The one-dimensional soft-Coulomb model of [Li–H–He]²⁺

Four electrons on a continuous line repel by w(r) = 1/√(r² + 0.25), in atomic units. Fixed nuclei of charges 3, 1 and 2 at x = −1.75, 0.25 and 1.75 attract each with v(x) = −3/√((x + 1.75)² + 0.25) − 1/√((x − 0.25)² + 0.25) − 2/√((x − 1.75)² + 0.25). E is the lowest singlet, and E′ the lowest triplet. Nuclear repulsion is not included.

Bounds, including those on v and orbital energies, are rounded outwards (lower ones down, upper ones up). Gaps come from the printed numbers.

Cutting the line at ±8 with Neumann conditions can only lower E, and v ≥ −0.805 outside. With one, two, three or four electrons out there, their repulsion dropped and the rest bounded as below, the energy is at least −13.113 − 0.805 = −13.918, −9.525 − 2 × 0.805 = −11.135, −5.393 − 3 × 0.805 = −7.808 or −4 × 0.805 = −3.220. So a lower bound for |x| < 8 holds on the whole line, up to −13.918.

At the nuclei, v(−1.75) = −6 − 1/√4.25 − 2/√12.5 = −7.051, v(0.25) = −3/√4.25 − 2 − 2/√2.5 = −4.720 and v(1.75) = −3/√12.5 − 1/√2.5 − 4 = −5.481. Inside the cuts, orbitals 1 to 5 have energies of at least −5.393, −4.436, −3.664, −2.813, −2.054. Dropping w gives E ≥ −2 × 5.393 − 2 × 4.436 = −19.658.

A preliminary trial state gives E ≤ −15.59. Bazley's inequality w ≥ P[P(w + c)⁻¹P]⁻¹P − c holds for any projection P and shift c > 0. If P keeps the orbital products with energy under the cutoff −15.59 + 6c, all others stay at or above −15.59, and a finite matrix gives the bound. Projected singly, the pairs in the orbitals (1,1,2,2), even or odd under exchange, would trade means for harmonic means:
pair | number | ⟨w⟩ | 1/⟨1/(w + 0.2)⟩ − 0.2
(1,1) even | 1 | 1.425 | 1.275
(1,2) odd | 3 | 0.412 − 0.022 ≈ 0.390 | 0.358
(1,2) even | 1 | 0.412 + 0.022 ≈ 0.434 | 0.371
(2,2) even | 1 | 1.185 | 0.967
First order is about −19.658 + 1.425 + 3 × 0.390 + 0.434 + 1.185 ≈ −15.444. The cutoff −14.39 keeps 60 singlets and gives −15.674. The best trial state's main configurations in the first eight orbitals have these uncertified weights.
orbitals | energy | in that matrix's lowest state | in the best trial state
(1,1,2,2) | −2 × 5.393 − 2 × 4.436 = −19.658 | 0.9347 | 0.9291
(1,1,2,3) | −2 × 5.393 − 4.436 − 3.664 = −18.886 | 0.0280 | 0.0251
(1,1,3,3) | −2 × 5.393 − 2 × 3.664 = −18.114 | 0.0061 | 0.0073
(1,1,2,4) | −2 × 5.393 − 4.436 − 2.813 = −18.035 | 0.0063 | 0.0061
(1,1,2,5) | −2 × 5.393 − 4.436 − 2.054 = −17.276 | 0.0048 | 0.0053
(1,2,2,4) | −5.393 − 2 × 4.436 − 2.813 = −17.078 | 0.0046 | 0.0052
(1,1,3,4) | −2 × 5.393 − 3.664 − 2.813 = −17.263 | 0.0030 | 0.0036
all others | – | 0.0125 | 0.0183

Rayleigh–Ritz with walls at ±8 gives upper bounds, and gaps are relative to w's effect, 4.06.
c | cutoff | Neumann states | lower | upper | gap | time
0.2 | −14.39 | 60 | −15.674 | −15.589 | 2.1% | 0.18 s
0.5 | −12.59 | 169 | −15.638 | −15.596 | 1.0% | 0.28 s
1 | −9.59 | 691 | −15.617 | −15.600 | 0.42% | 0.89 s
So −15.617 ≤ E ≤ −15.600. Removing electrons in turn (the least spin is lowest, by Lieb–Mattis) leaves [Li–H–He]³⁺ in [−13.1082, −13.1042], costing 2.4918 to 2.5128, then [Li–H–He]⁴⁺ in [−9.52478, −9.52476], costing 3.57942 to 3.58344, then [Li–H–He]⁵⁺ in [−5.39228, −5.39227], costing 4.13248 to 4.13251.

The same method encloses the other state.
state | bound without w (inside the cuts) | main orbitals and weight | lower | upper | minus E
lowest triplet | −18.886 | (1,1,2,3), 87% | −14.983 | −14.967 | [0.617, 0.650]

Moving the three nuclei gives:
spacings | nuclear repulsion | that plus E | E′ − E
1, 0.5 | 2w(0.5) + 3w(1) + 6w(1.5) = 9.3064 | [−10.064, −10.040] | [1.270, 1.315]
1.5, 1 | 2w(1) + 3w(1.5) + 6w(2.5) = 6.0396 | [−11.115, −11.097] | [1.023, 1.071]
2, 1.5 | 2w(1.5) + 3w(2) + 6w(3.5) = 4.4172 | [−11.200, −11.182] | [0.617, 0.650]
2.5, 2 | 2w(2) + 3w(2.5) + 6w(4.5) = 3.4720 | [−11.141, −11.112] | [0.342, 0.396]
3.5, 3 | 2w(3) + 3w(3.5) + 6w(6.5) = 2.4265 | [−11.037, −11.005] | [0.114, 0.187]
So along this path the total has a local minimum between (1.5, 1) and (2.5, 2).